A local energy with a node for a particle on the 4-sphere

(a) A particle on the unit 4-sphere has H = −∇² + V with V = −2 cos²θ (ħ²/2m = 1), where θ is the angle from a pole. E₀ < E₁ < … are its levels among functions of θ alone. Bound the excited level E₁.
(b) As in (a), with V = −6 cos²θ.
(c) As in (a), with V = −10 cos²θ.

Bounds are rounded outwards (lower ones down, upper ones up). Gaps and percentages come from the rounded numbers as printed.

(a) Here ∇²ψ = ψ″ + 3ψ′ cot θ, with weight sin³θ. With c = cos θ ∈ [−1, 1], V = −2c².

Let ξ = P exp(−∫W dθ) have one node in 0 < θ < π. States that vanish at ξ's node form a subspace of codimension one, on which Barta's argument works on each side, so E₁ ≥ inf U with U = Hξ/ξ = V + div W − W² + (2WP′ − ∇²P)/P and div W = W′ + 3W cot θ. W is chosen to cancel the pole, and primes mean d/dθ.

Take P = c and W = 0. Then
  2WP′ − ∇²P = 4c
  V + div W − W² = −2c²
  U = 4 − 2c²
  U − 2 = 2 − 2c² = 2(1 − c²) ≥ 0
so E₁ ≥ 2.

Upper bound. The eigenvalues of H on any two-dimensional subspace, its Ritz values, lie above E₀ and E₁ in turn. Take φ = 1 and the orthogonal χ = c. Matrix elements are taken as (g, Hh) = ∫(g′h′ + Vgh). Averaging over the normalized measure, ⟨cⁿ⁺²⟩/⟨cⁿ⟩ = (n + 1)/(n + 5) and odd moments vanish, so ⟨c²⟩ = 1/5 and ⟨c⁴⟩ = 3/35. Then
  (φ, Hφ) = ⟨−2c²⟩ = −2/5
  (φ, Hχ) = ⟨−2c³⟩ = 0
  (χ, Hχ) = ⟨−2c⁴ − c² + 1⟩ = −6/35 − 1/5 + 1 = 22/35
  ‖χ‖² = ⟨c²⟩ = 1/5
The Ritz values solve (E + 2/5)(E − 22/7) = 0, so E₀ ≤ −2/5 = −0.4 and E₁ ≤ 22/7 < 3.143.

So 2.000 ≤ E₁ ≤ 3.143, a gap of 32% of the spacing E₁ − E₀ (3.55). Numerically (uncertified) E₁ ≈ 3.1272. On the same scale the lower bound misses it by 32%, and the upper by 0.45%.

(b) With c = cos θ ∈ [−1, 1], V = −6c².

Take P = c and W = (7c/8) sin θ. Then
  2WP′ − ∇²P = 7c³/4 + 9c/4 = (7c²/4 + 9/4)c
  V + div W − W² = 49c⁴/64 − 153c²/64 − 7/8
  U = 49c⁴/64 − 41c²/64 + 11/8
  U − 31/25 = 49c⁴/64 − 41c²/64 + 27/200 = (49/64)(c² − 41/98)² + 311/313600 ≥ 0
so E₁ ≥ 31/25 = 1.24.

Upper bound. Take φ = 1 and the orthogonal χ = c. Averaging over the normalized measure, ⟨cⁿ⁺²⟩/⟨cⁿ⟩ = (n + 1)/(n + 5) and odd moments vanish, so ⟨c²⟩ = 1/5 and ⟨c⁴⟩ = 3/35. Then
  (φ, Hφ) = ⟨−6c²⟩ = −6/5
  (φ, Hχ) = ⟨−6c³⟩ = 0
  (χ, Hχ) = ⟨−6c⁴ − c² + 1⟩ = −18/35 − 1/5 + 1 = 2/7
  ‖χ‖² = ⟨c²⟩ = 1/5
The Ritz values solve (E + 6/5)(E − 10/7) = 0, so E₀ ≤ −6/5 = −1.2 and E₁ ≤ 10/7 < 1.429.

So 1.240 ≤ E₁ ≤ 1.429, a gap of 7.1% of the spacing E₁ − E₀ (2.68). Numerically (uncertified) E₁ ≈ 1.2863. On the same scale the lower bound misses it by 1.7%, and the upper by 5.3%.

(c) With c = cos θ ∈ [−1, 1], V = −10c².

Take P = c − 1/5 and W = (25c/12) sin θ. Then
  2WP′ − ∇²P = 25c³/6 − c/6 = (25c²/6 + 5c/6)(c − 1/5)
  V + div W − W² = 625c⁴/144 − 565c²/144 − 25/12
  U = 625c⁴/144 + 35c²/144 + 5c/6 − 25/12
  U + 7/3 = 625c⁴/144 + 35c²/144 + 5c/6 + 1/4 = (625/144)(c² − 1/10)² + (10/9)(c + 3/8)² + 29/576 ≥ 0
so E₁ ≥ −7/3 > −2.34.

Take P = c and W = (7c/5) sin θ. Then
  2WP′ − ∇²P = 14c³/5 + 6c/5 = (14c²/5 + 6/5)c
  V + div W − W² = 49c⁴/25 − 124c²/25 − 7/5
  U = 49c⁴/25 − 54c²/25 − 1/5
  U + 4/5 = 49c⁴/25 − 54c²/25 + 3/5 = (49/25)(c² − 27/49)² + 6/1225 ≥ 0
so E₁ ≥ −4/5 = −0.8.

Upper bound. Take φ = 1 and the orthogonal χ = c. Averaging over the normalized measure, ⟨cⁿ⁺²⟩/⟨cⁿ⟩ = (n + 1)/(n + 5) and odd moments vanish, so ⟨c²⟩ = 1/5 and ⟨c⁴⟩ = 3/35. Then
  (φ, Hφ) = ⟨−10c²⟩ = −2
  (φ, Hχ) = ⟨−10c³⟩ = 0
  (χ, Hχ) = ⟨−10c⁴ − c² + 1⟩ = −6/7 − 1/5 + 1 = −2/35
  ‖χ‖² = ⟨c²⟩ = 1/5
The Ritz values solve (E + 2)(E + 2/7) = 0, so E₀ ≤ −2 and E₁ ≤ −2/7 < −0.28.

So −0.80 ≤ E₁ ≤ −0.28, a gap of 27% of the spacing E₁ − E₀ (1.91). Numerically (uncertified) E₁ ≈ −0.683. On the same scale the lower bounds −2.34 and −0.80 miss it by 87% and 6.1%, and the upper by 21%.